Order of two Bloch levels at M in a tetragonal lattice with space group P4/mcc

A particle in the infinite continuum has H = −∇² + V, with

V = 0.1 C₁ + 0.1 C₂ + 0.1 C₃
C₁ = cos x + cos y
C₂ = cos x cos 2z + cos y cos 2z
C₃ = sin 2x sin y cos z − sin x sin 2y cos z

The coordinates are the phases bᵢ·r of the cell's reciprocal basis, so ∇² = ∂x² + ∂y² + 0.25∂z², with energies in units of ħ²b₁²/2m. Reciprocal vectors G = (h, j, l) have integer entries, and |G|² = h² + j² + 0.25l².

At Bloch vector k = (1/2, 1/2, 0), sector A is even under (x, y, z) → (−y, −x, z + π), and odd under (−x, y, z + π) and (y, −x, −z). Sector B is even under (x, y, −z) and (y, x, z + π), and odd under (−y, −x, z + π). Bound their lowest levels, E_A and E_B, and Δ = E_B − E_A.

Bounds are rounded outwards (lower ones down, upper ones up), and each term in a sum's upper bound is rounded up. Percentages and bounds on Δ come from the printed numbers.

Term by term V ≥ −(0.1×2 + 0.1×2 + 0.1×2) = −0.6, and subdividing the cell proves V ≥ v = −0.401.

Sector A has symmetrized waves of kinetic energy 0.5, 1.5, 2.5, …, of which seven are needed.

function | kinetic energy t | mean square
f₁ = sin(x/2) sin(y/2) | 0.5 | 1/4
f₂ = sin(x/2) sin(y/2) cos 2z | 1.5 | 1/8
f₃ = sin(3x/2) sin(y/2) + sin(x/2) sin(3y/2) | 2.5 | 1/2
f₄ = cos(3x/2) cos(y/2) cos z − cos(x/2) cos(3y/2) cos z | 2.75 | 1/4
f₅ = sin(3x/2) sin(y/2) cos 2z + sin(x/2) sin(3y/2) cos 2z | 3.5 | 1/4
f₆ = cos(5x/2) cos(y/2) cos z − cos(x/2) cos(5y/2) cos z | 6.75 | 1/4
f₇ = cos(5x/2) cos(3y/2) cos z − cos(3x/2) cos(5y/2) cos z | 8.75 | 1/4

C₁f₁ = −f₁ + (1/2) f₃
C₂f₁ = −f₂ + (1/2) f₅
C₃f₁ = (1/4) f₄ − (1/4) f₆ + (1/4) f₇
Vf₁ = −0.1 f₁ − 0.1 f₂ + 0.05 f₃ + 0.025 f₄ + 0.05 f₅ − 0.025 f₆ + 0.025 f₇

So f₁ has energy θ = 0.5 − 0.1 = 0.4, and squared couplings (after normalization) w₂ = 0.1²/2 = 0.005, w₃ = 0.05²×2 = 0.005, w₄ = 0.025² = 0.000625, w₅ = 0.05² = 0.0025, w₆ = 0.025² = 0.000625 and w₇ = 0.025² = 0.000625. W = V − v is nonnegative with mean 0.301 in f₁, so Cauchy–Schwarz gives W ≥ |Wf₁⟩⟨Wf₁|/⟨f₁, Wf₁⟩ (Aronszajn). This rank-one term lifts the lowest level of −∇² + v from 0.099 to at least E, for any E between that and the next level, 1.099, at which Σ w/(t + v − E) ≤ 0.301²/(E − 0.099) − 0.301. At E = 0.388 the left side is 0.005/0.711 + 0.005/1.711 + 0.000625/1.961 + 0.0025/2.711 + 0.000625/5.961 + 0.000625/7.961 ≤ 0.0071 + 0.0030 + 0.0004 + 0.0010 + 0.0002 + 0.0001 = 0.0118 and the right is at least 0.0124, so E_A ≥ 0.388. V averages −0.1 in f₂, so f₁ + u f₂ has energy (0.4 − 0.1 u + 0.7 u²)/(1 + 0.5 u²), and u = 0.1 gives E_A ≤ 0.396.

Sector B starts at t = 0.5, 0.75, 1.5, …, of which seven are needed.

function | t | mean square
g₁ = sin(x/2 + y/2) | 0.5 | 1/2
g₂ = sin(3x/2 + y/2) + sin(x/2 + 3y/2) | 2.5 | 1
g₃ = sin(3x/2 + y/2) cos z − sin(x/2 + 3y/2) cos z | 2.75 | 1/2
g₄ = sin(3x/2 + y/2) cos 2z + sin(x/2 + 3y/2) cos 2z | 3.5 | 1/2
g₅ = sin(3x/2 − 3y/2) cos z | 4.75 | 1/4
g₆ = sin(5x/2 − y/2) cos z + sin(x/2 − 5y/2) cos z | 6.75 | 1/2
g₇ = sin(5x/2 + 3y/2) cos z − sin(3x/2 + 5y/2) cos z | 8.75 | 1/2

C₁g₁ = (1/2) g₂
C₂g₁ = (1/2) g₄
C₃g₁ = (1/4) g₃ − (1/2) g₅ + (1/4) g₆ − (1/4) g₇
Vg₁ = 0.05 g₂ + 0.025 g₃ + 0.05 g₄ − 0.05 g₅ + 0.025 g₆ − 0.025 g₇

Here θ = 0.5, and w₂ = 0.05²×2 = 0.005, w₃ = 0.025² = 0.000625, w₄ = 0.05² = 0.0025, w₅ = 0.05²/2 = 0.00125, w₆ = 0.025² = 0.000625 and w₇ = 0.025² = 0.000625. Now W has mean 0.401, and E = 0.34 lies between 0.099 and 0.349. The sum is 0.005/1.759 + 0.000625/2.009 + 0.0025/2.759 + 0.00125/4.009 + 0.000625/6.009 + 0.000625/8.009 ≤ 0.003 + 0.001 + 0.001 + 0.001 + 0.001 + 0.001 = 0.008, against 0.401²/0.241 − 0.401 ≥ 0.266, so E_B ≥ 0.34. V averages 0 in g₂, so g₁ + u g₂ has energy (0.5 + 0.2 u + 5 u²)/(1 + 2 u²), and u = −0.025 gives E_B ≤ 0.50.

So far −0.056 ≤ Δ ≤ 0.112, which leaves the order open. Now let P project on a sector's n functions of least kinetic energy, listed above or not. Ritz's upper bound ignores the rest. Schur's lower bound keeps the couplings to them, but lowers V to −0.401 among them. Aronszajn's lowers W = V + 0.401 ≥ 0 to WP(PWP)⁻¹PW, and also bounds the second level, which Temple's inequality needs.

sector | n | Ritz (upper) | Schur | Aronszajn | Temple | (upper − best lower)/splitting | time
A | 1 | 0.400 | 0.388 | 0.389 | 0.380 | 10% | 5 ms
A | 3 | 0.3924 | 0.3906 | 0.3907 | 0.3872 | 1.6% | 4 ms
A | 7 | 0.39108 | 0.39086 | 0.39086 | 0.38972 | 0.21% | 5 ms
A | 18 | 0.39088042 | 0.39088000 | 0.39088000 | 0.39087569 | 0.00040% | 5 ms
B | 1 | 0.50 | 0.34 | 0.34 | no bound | 152% | 4 ms
B | 3 | 0.5000 | 0.4950 | 0.4951 | 0.4559 | 4.7% | 5 ms
B | 8 | 0.4973 | 0.4957 | 0.4957 | 0.4767 | 1.5% | 5 ms
B | 20 | 0.49609 | 0.49589 | 0.49589 | 0.49095 | 0.19% | 7 ms
B | 45 | 0.49590348 | 0.49590322 | 0.49590322 | 0.49589047 | 0.00025% | 13 ms

Hence 0.10502280 ≤ Δ ≤ 0.10502348, and A is lower. Among all the levels at this k (uncertified), E_A is band 1 and E_B is shared by bands 2 and 3.

First-order perturbation theory gives Δ = 0.1. Second order gives 0.4 − 0.005/1 − 0.005/2 − 0.000625/2.25 − 0.0025/3 − 0.000625/6.25 − 0.000625/8.25 ≈ 0.391213 for A, which is provably too high, by about 0.32% of |Δ|. For B it gives 0.5 − 0.005/2 − 0.000625/2.25 − 0.0025/3 − 0.00125/4.25 − 0.000625/6.25 − 0.000625/8.25 ≈ 0.495919, which is provably too high, by about 0.015% of |Δ|.

Against E_A ≈ 0.3908800 (from a more precise calculation), at n = 7 the Ritz value, 0.3910705, is 0.0001905 too high and the Schur bound, 0.3908691, is 0.0000109 too low. The omitted part of the state has mean kinetic energy 7.4 and mean potential −0.03 (uncertified), where the bound assumes −0.401. Giving every omitted function the least of their kinetic energies, 4.75, makes the Schur bound 0.3907269, which multiplies its error by 14. Using the floor −0.6 instead makes the Schur bound 0.3908629, which multiplies its error by 1.6.